Temple and Schur bounds for Fe₄ as a cubane

All 4 sites are Fe³⁺ (s = 5/2). H = Σ J Sᵢ·Sⱼ over 6 bonds (model values, cm⁻¹):
J = 11 on 2–4
J = 10 on 1–2, 1–3, 2–3, 3–4
J = 9 on 1–4
Bound E(S), the lowest energy of total spin S, and find the ground state's spin.

Bounds are rounded outwards (lower ones down, upper ones up), and the squared elements w and the terms of Schur's sum are rounded up. Errors and differences come from the printed numbers.

With S(…) summing spins, H is H₀ = 9 S₁·S₄ + 10 S(1,4)·S₃ + 10 S(1,3,4)·S₂ plus V = S₂·S₄. If S(1,4) and S(1,3,4) have spins a and b, H₀ has Kambe's levels ε = −0.5 a(a+1) + 5 S(S+1) − 166.25. Also S₂·S₄ ≥ −(5/2)×(5/2 + 1) = −8.75.

By Weyl, a sector's nth level is at least its nth ε − 8.75; ρ is this bound for n = 2. Its first Kambe state has ⟨H⟩ = η ≥ E, where each bond of V adds J × projection factors × the dot product of the groups it joins. V's squared elements w to other states follow from 6j symbols, and only nonzero ones are listed. Temple gives E ≥ η − Σw/(ρ − η) if η < ρ. The Schur complement gives E ≥ L if L < ρ and Σ w/(ε − 8.75 − L) ≤ η − L.

S = 0, 6 multiplets: (a, b) = (5, 5/2) at ε = −181.25, (4, 5/2) at −176.25, (3, 5/2) at −172.25, (2, 5/2) at −169.25, …
  η = −181.25 + 1×(6/7)×(−35/4) = −188.75, and ρ = −185.
  To (4, 5/2) at −176.25: w < 1.91
  Temple: E ≥ −188.75 − 1.91/3.75 ≥ −189.260.
  Schur: L = −189.205 works, as 1.91/4.205 ≤ 0.4543 ≤ 0.455.

S = 1, 15 multiplets: (a, b) = (5, 5/2) at ε = −171.25, (5, 7/2) at −171.25, (4, 3/2) at −166.25, (4, 5/2) at −166.25, …
  η = −171.25 + 1×(6/7)×(−31/4) = −4981/28, between −177.8929 and −177.8928. The lowest ε is degenerate, so Weyl's E ≥ −180 stands.

Diagonalization certifies −189.01242 ≤ E(0) ≤ −189.01241. Errors from that upper end, relative to η − E ≈ −188.75 + 189.01241 = 0.26241, with Schur and Ritz keeping the lowest Kambe states exactly:
  Weyl: ≥ −190 (376%)
  Temple: ≥ −189.260 (94%)
  1 state: ≥ −189.205 (73%), ≤ −188.75 (100%)
  2 states: ≥ −189.024 (4.4%), ≤ −188.996 (6.3%)
  3 states: ≥ −189.01294 (0.20%), ≤ −189.01159 (0.31%)
  5 states: ≥ −189.01243 (<0.01%), ≤ −189.01241 (<0.01%)
Second-order perturbation theory, −188.75 − 1.91/5 ≈ −189.132, is too low by 46% of η − E.

For other spins Weyl gives E(2) ≥ −160 from (5, 5/2), E(3) ≥ −130 from (5, 5/2), E(4) ≥ −90 from (5, 5/2), and no less for the rest. So S = 0 is lowest, by between −180 + 189.01241 = 9.01241 and −177.8928 + 189.01242 = 11.11962 cm⁻¹.